Casimir bounds for Mn₁₀Fe₄ as a polyhedron of 2 triangles, 6 quadrilaterals, 2 pentagons and 1 hexagon

Sites 1, 3, 10, 12 are Fe³⁺ (s = 5/2); sites 2, 4…9, 11, 13, 14 are Mn³⁺ (s = 2). H = Σ J Sᵢ·Sⱼ over 23 bonds (model values, cm⁻¹):
J = 20 on 1–2, 1–4, 1–10, 2–3, 3–4, 3–6, 3–7, 9–10, 9–12, 10–11, 11–12, 12–13, 12–14
J = 4 on 2–8, 4–5, 5–6, 5–11, 5–14, 6–7, 7–8, 8–9, 8–13, 13–14
Bound E₀, the lowest of its 1.3×10¹⁰ energies, by splitting H into solvable pieces.

Bounds, including those in the coupled state's steps, are rounded outwards (lower ones down, upper ones up). Gaps, the slack and its shares come from the printed numbers.

If H is a sum of pieces, E₀ is at least the sum of their lowest eigenvalues. S(A) sums the spins on the sites A, so S(A)² = Σ s(s+1) + 2Σ Sᵢ·Sⱼ. Two such spins of sizes a and b, coupled to c (written a ⊗ b → c), have S(A)·S(B) = [c(c+1) − a(a+1) − b(b+1)]/2. Images are under the 4 symmetries generated by (2 4)(5 8)(6 7)(9 11)(13 14) and (1 10)(2 9)(3 12)(4 11)(6 14)(7 13).

Minimizing each bond, E₀ ≥ −12×20×2×(5/2 + 1) − 20×(5/2)×(5/2 + 1) − 10×4×2×(2 + 1) = −2095. That would need S₅·S(4,6,11,14) = −4×6 = −24, below its minimum −18.

A star is a site with some of its neighbours. A linear program shares the couplings among stars:
  18 S₃·S(2,4,6,7) ≥ −18×(5/2)×(8 + 1) = −405; likewise S₁₂·S(9,11,13,14)
  2 S₅·S(4,6,11,14) ≥ −2×2×(8 + 1) = −36; likewise S₈·S(2,7,9,13)
  10 S₁·S(2,4,10) ≥ −10×(5/2)×(13/2 + 1) = −187.5; likewise S₁₀·S(1,9,11)
  2 S₂·S(1,3,8) ≥ −2×2×(7 + 1) = −32; likewise S₄·S(1,3,5), S₉·S(8,10,12) and S₁₁·S(5,10,12)
  2 S₆·S(3,5,7) ≥ −2×2×(13/2 + 1) = −30; likewise S₇·S(3,6,8), S₁₃·S(8,12,14) and S₁₄·S(5,12,13)
  8 S₁·S(2,4) ≥ −8×(5/2)×(4 + 1) = −100; likewise S₁₀·S(9,11)
Pairs in several pieces get their full J: 10 + 8 + 2 = 20 on 1–2; 2×10 = 20 on 1–10; 18 + 2 = 20 on 2–3, 3–6; 2×2 = 4 on 2–8, 5–6, 6–7 (and pairs equivalent by symmetry). So E₀ ≥ −2×405 − 2×36 − 2×187.5 − 4×32 − 4×30 − 2×100 = −1705. No weights do better: ⟨Sᵢ·Sⱼ⟩ = −6.25 on 1–2, 1–4, 1–10, 3–6, 3–7, 9–10, 10–11, 12–13, 12–14; −5 on 2–3, 3–4, 9–12, 11–12; −4.75 on 2–8, 4–5, 5–11, 8–9; −4.25 on 5–6, 5–14, 7–8, 8–13; −4.5 on 6–7, 13–14 obeys all such inequalities at this energy. But it makes S(3,6,7)² = 20.75 + 2×(−2×6.25 − 4.5) = −13.25, below its minimum 0.75.

Adding triangles:
  16 S₃·S(2,4,6,7) ≥ −16×(5/2)×(8 + 1) = −360; likewise S₁₂·S(9,11,13,14)
  10 S₁·S(2,4,10) ≥ −10×(5/2)×(13/2 + 1) = −187.5; likewise S₁₀·S(1,9,11)
  4 S₂·S(1,3,8) ≥ −4×2×(7 + 1) = −64; likewise S₄·S(1,3,5), S₉·S(8,10,12) and S₁₁·S(5,10,12)
  6 S₁·S(2,4) ≥ −6×(5/2)×(4 + 1) = −75; likewise S₁₀·S(9,11)
  2 S(3,6,7)² ≥ 2×(1/2)×(3/2) = 1.5; likewise S(12,13,14)²
  4 S₅·S(6,14) ≥ −4×2×(4 + 1) = −40; likewise S₈·S(7,13)
Pairs in several pieces get their full J: 10 + 6 + 4 = 20 on 1–2; 2×10 = 20 on 1–10; 16 + 4 = 20 on 2–3, 3–6 (and pairs equivalent by symmetry). Subtract the squares' s(s+1) terms, 4×8.75 + 8×6 = 83. So E₀ ≥ −2×360 − 2×187.5 − 4×64 − 2×75 + 2×1.5 − 2×40 − 83 = −1661. Bicliques such as S(1,3)·S(2,4) gain nothing.

S(A)², S(B)² and S(A)·S(B) commute, so mixed pieces are solvable too, bonded or not:
  20 S₃·S(2,4,6,7) + 2 S(2,4,6,7)² is least at 5/2 ⊗ 8 → 11/2: 20×(−22.5) + 2×72 = −306 [2 images]
  4 S₅·S(4,6,11,14) ≥ −4×2×(8 + 1) = −72; likewise S₈·S(2,7,9,13)
  10 S₁·S(2,4,10) ≥ −10×(5/2)×(13/2 + 1) = −187.5; likewise S₁₀·S(1,9,11)
  10 S₁·S(2,4) − 2 S(2,4)² is least at 5/2 ⊗ 4 → 3/2: 10×(−12.5) − 2×20 = −165 [2 images]
  −4 S₂·S₆ ≥ −4×2×2 = −16; likewise S₄·S₇, S₉·S₁₄ and S₁₁·S₁₃
  −4 S₂·S₇ ≥ −4×2×2 = −16; likewise S₄·S₆, S₉·S₁₃ and S₁₁·S₁₄
Pairs in several pieces get their full J: 2×10 = 20 on 1–2, 1–10; 4 − 4 = 0 on 2–4, 2–6, 2–7 (and pairs equivalent by symmetry). Subtract the squares' s(s+1) terms, 8×6 = 48. So E₀ ≥ −2×306 − 2×72 − 2×187.5 − 2×165 − 4×16 − 4×16 − 48 = −1637.

Any state's mean energy bounds E₀ from above. A collinear state with 2, 4, 6, 7, 10, 12 down frustrates 5–11, 5–14, 6–7, 8–9, 8–13, 13–14 and gives −125 − 12×100 − 4×16 + 6×16 = −1293. In a coupled state Sᵢ acts as gᵢS(A) (projection theorem), with g = 1 at first. Joining A to B adds the energy K times the product S(A)·S(B), where K = Σ J gᵢgⱼ over the bonds between them:
  Align S(2,4,6,7) to 8: g = 1/4, inner bonds 4×4 = 16.
  Align S(5,8) to 4: g = 1/2.
  Align S(9,11,13,14) to 8: g = 1/4, inner bonds 4×4 = 16.
  S(9,11,13,14) with S₁₂, 8 ⊗ 5/2 → 11/2: product (35.75 − 72 − 8.75)/2 = −22.5, K = 4×20×(1/4) = 20, energy −450; g scales by (72 − 22.5)/35.75 = 18/13 and −5/13.
  S(2,4,6,7) with S₃, 8 ⊗ 5/2 → 11/2: product (35.75 − 72 − 8.75)/2 = −22.5, K = 4×20×(1/4) = 20, energy −450; g scales by (72 − 22.5)/35.75 = 18/13 and −5/13.
  S(2,3,4,6,7) with S₁₀, 11/2 ⊗ 5/2 → 8: product (72 − 35.75 − 8.75)/2 = 13.75, K = 0, energy 0; g scales by (35.75 + 13.75)/72 = 11/16 and 5/16.
  S₁ with S(2,3,4,6,7,10), 5/2 ⊗ 8 → 11/2: product (35.75 − 8.75 − 72)/2 = −22.5, K = 2×20×(99/416) + 20×(5/16) = 205/13, energy −9225/26; g scales by (8.75 − 22.5)/35.75 = −5/13 and 18/13.
  S(1,2,3,4,6,7,10) with S(9,11,12,13,14), 11/2 ⊗ 11/2 → 2: product (6 − 35.75 − 35.75)/2 = −32.75, K = 2×20×(9/26)×(45/104) = 2025/338, energy < −196.2; g scales by 1/2 and 1/2.
  S(1,2,3,4,6,7,9…14) with S(5,8), 2 ⊗ 4 → 2: product (6 − 6 − 20)/2 = −10, K = 4×4×(891/5408)×(1/2) + 4×4×(9/52)×(1/2) = 1827/676, energy −9135/338.
So E₀ ≤ 2×16 − 2×450 − 9225/26 − 196.2 − 9135/338 < −1446.0, with S = 2.

method | certified E₀ | relative gap to −1509.0
23 bonds | ≥ −2095.0 | 39%
+ 84 stars | ≥ −1705.0 | 13%
+ 2 triangles | ≥ −1661.0 | 10%
+ 6 bicliques | ≥ −1661.0 | 10%
16 pieces as above | ≥ −1637.0 | 8.5%
best mixed pieces found on pairs, ≤ 6 connected sites, stars or bicliques (0.4 s) | ≥ −1597.9 | 5.9%
SDP, ⟨O†O⟩ ≥ 0 for O linear in the spins (29 moments, <0.1 s) | ≥ −1929.2 | 28%
SDP, O quadratic (1137 moments, 2 s) | ≥ −1515.9 | 0.46%
collinear | ≤ −1293.0 | 14%
coupled | ≤ −1446.0 | 4.2%
matrix-product state (80 multiplets kept, S = 1, 5 s) | ≤ −1509.0 | 0

Uncertified ⟨Sᵢ·Sⱼ⟩, averaged over images, in the matrix-product state (coupled state in brackets): −5.65 (−5.13) on 1–2, −6.02 (−7.03) on 1–10, −5.42 (−5.63) on 2–3, −2.02 (−0.84) on 2–8, −5.64 (−5.63) on 3–6, −3.22 (−0.84) on 5–6, 3.93 (4.00) on 6–7. The last split's slack, −1509 + 1637 = 128, divides among its pieces by how far their means in that state (from unrounded correlations) exceed their minima:
piece | mean | minimum | share with images
4 S₅·S(4,6,11,14) | −42 | −72 | 47%
10 S₁·S(2,4,10) | −173.1 | −187.5 | 23%
10 S₁·S(2,4) − 2 S(2,4)² | −152.9 | −165 | 19%
20 S₃·S(2,4,6,7) + 2 S(2,4,6,7)² | −302.8 | −306 | 5%
−4 S₂·S₆ | −14.9 | −16 | 3%
−4 S₂·S₇ | −15.00 | −16 | 3%